The C2–N4 spin correlation in fumaronitrile from energy bounds alone

Fumaronitrile, C₄H₂N₂, is the planar all-trans zigzag CH(CN)–CH(CN), numbered 1 to 2 in that order, with C3–N4 on C1 and C5–N6 on C2. Its chain bonds lie in the yz plane at ±30° to +y, with the even atoms towards +z, and all its angles are 120° (180° at a triple bond), with the zigzag continued by the CN on C1 and the CN on C2. Its bonds, and their symmetric copies, are C1–C2 = 1.35, C1–C3 = 1.43, C3–N4 = 1.16 and C–H = 1.09 Å. Ĥ is the Coulomb Hamiltonian of 6 π electrons (34 more are frozen) in 6 orbitals: π₁² π₂² π₃² of Hartree–Fock (RHF) in cc-pVDZ, and the 3 virtual π combinations closest to the STO-3G space. Its rounded integrals define a finite-basis problem, not the continuum one. Energies are in mEh, with totals counted from E(RHF) = −261.513 Eh. The Fock levels are π₁ −565 (20% each on C1 and C2), π₂ −516 (25% each on C3 and C5), π₃ −410 (27% each on C1 and C2), π₄ 104 (30% each on C1 and C2), π₅ 324 (27% each on C3 and C5) and π₆ 399 (20% each on C3 and C5). Percentages are uncertified weights of orbitals on atoms and, below, of vectors in excitations i → a of the RHF determinant (only the largest are listed).

ψ is the lowest of 92 ¹Ag states (in C₂h), and A is the C2–N4 spin correlation, the scalar product of the π spins on the two atoms, averaged over its C₂h images. Operators are projected on these states. Atomic orbitals are the valence STO-3G functions, projected on the active orbitals and Löwdin-orthogonalized. Enclose ⟨A⟩ in ψ from the concavity of the lowest energy of Ĥ + λA, using a sharp floor under the second level and these trial states, found anew at each λ in fixed orbitals: configuration interaction truncated by excitation rank. Bounds are rounded outwards. Widths are taken from the printed bounds; other table entries, intermediate steps and diagnostics use unrounded values.

As exceptions, the worked example's bounds on ⟨A⟩, its δ, each λ* and ratios quoted in the text come from the printed numbers. The Ritz bound U is rounded up, and Temple's L down.

The RHF value is −0.0257. A's spectrum lies between A₋ = −0.75 and A₊ = 0.25. With ψ as a trial state, the lowest ¹Ag level of Ĥ + λ(A + 0.03) obeys E₀(λ) ≤ E₀(0) + λ(⟨A⟩ + 0.03). So ⟨A⟩ is enclosed by a Ritz bound U ≥ E₀(0) and Temple's L = E − σ²/(β − E) ≤ E₀(±λ), where E and σ are a trial state's mean energy and spread. β is the second level (at λ = 0, 34% π₂ → π₄) rounded down, and is proved by an untimed Cholesky factorization after lifting the lowest state. λ is in mEh.

CISD (30 functions) has U = −76.4. At λ = 500, L = −119.80 − 125.02²/(215 + 119.80) ≈ −166.5, so ⟨A⟩ ≥ −0.03 + (−166.5 + 76.4)/500 ≈ −0.22. At λ = −500, L = −84.72 − 97.882²/(258 + 84.72) ≈ −112.7, so ⟨A⟩ ≤ −0.03 + (−76.4 + 112.7)/500 ≈ 0.05.
λ | E | σ | β | L | ⟨A⟩
−2000 | −233.0 | 245 | −18 | −512.6 | ≤ 0.19
−1000 | −121.4 | 139 | 186 | −183.9 | ≤ 0.08
−500 | −84.7 | 97.9 | 258 | −112.7 | ≤ 0.05
−200 | −75.0 | 85.4 | 275 | −95.9 | ≤ 0.07
−100 | −74.8 | 84.5 | 275 | −95.2 | ≤ 0.16
0 | −76.4 | 85.7 | 271 | −97.6 | –
100 | −80.2 | 89.0 | 265 | −103.2 | ≥ −0.30
200 | −86.3 | 94.7 | 256 | −112.5 | ≥ −0.22
500 | −119.8 | 125 | 215 | −166.5 | ≥ −0.22
1000 | −224.0 | 208 | 88 | −362.6 | ≥ −0.32
2000 | −534.2 | 415 | −315 | −1320.6 | ≥ −0.66

Summed over excited states, the uncertified curvature −E₀″(0) is χ = 2×0.167²/353 (34% π₂ → π₄) + 2×0.0652²/513 (16% π₂ → π₄) + 2×0.105²/532 (34% π₂ → π₄) + 2×0.0663²/703 (25% π₁ π₃ → π₄²) + … ≈ 0.000244. If the uncertainty δ = U − L(0) = 21.2 and χ stayed constant, ±λ would give a width of 2δ/λ + χλ, which is least, 0.20, at λ* = √(42.4/0.000244) ≈ 420. Of the actual 0.27, rounding aside, about 49% comes from curvature, 44% from the errors of L and the rest from the error of U.

For each trial space, trying round λ in a range set by λ*, the excitation gap and A's spread, and with the width in units of 0.0339, the distance from RHF's −0.0257 to the uncertified true −0.0596:
trial | dimension | ms each | δ | λ* | best λ tried | lower | upper | width
RHF | 1 | <0.1 | 250 | 1400 | 500, −1000 | A₋ | A₊ | 29
CISD | 30 | 0.3 | 21 | 420 | ±500 | −0.22 | 0.05 | 8.0
CISDT | 62 | 0.4 | 20 | 400 | 200, −500 | −0.21 | 0.04 | 7.4
CISDTQ | 87 | 0.7 | 0.52 | 65 | ±50 | −0.077 | −0.043 | 1.0
CISDTQ5 | 91 | 0.7 | 0.44 | 60 | ±50 | −0.075 | −0.045 | 0.88

From CISD to CISDTQ5, δ shrinks 48-fold and the width 9.0-fold. The RHF value, −0.0257, is first excluded by CISDTQ, and CISDTQ5 proves that correlation in this space lowers ⟨A⟩ by 0.019 to 0.050. ⟨A⟩ is negative, as CISDTQ is the first to prove.

Varying C1–C3, with new orbitals but λ kept near its best value above, CISDTQ5 gives:
C1–C3 | RHF value | β − U | δ | λ | lower | upper
1.30 Å | −0.038 | 311 | 0.42 | ±50 | −0.107 | −0.076
1.43 Å | −0.026 | 352 | 0.44 | ±50 | −0.075 | −0.045
1.60 Å | −0.015 | 396 | 0.45 | ±50 | −0.049 | −0.019
1.70 Å | −0.011 | 415 | 0.46 | ±50 | −0.039 | −0.009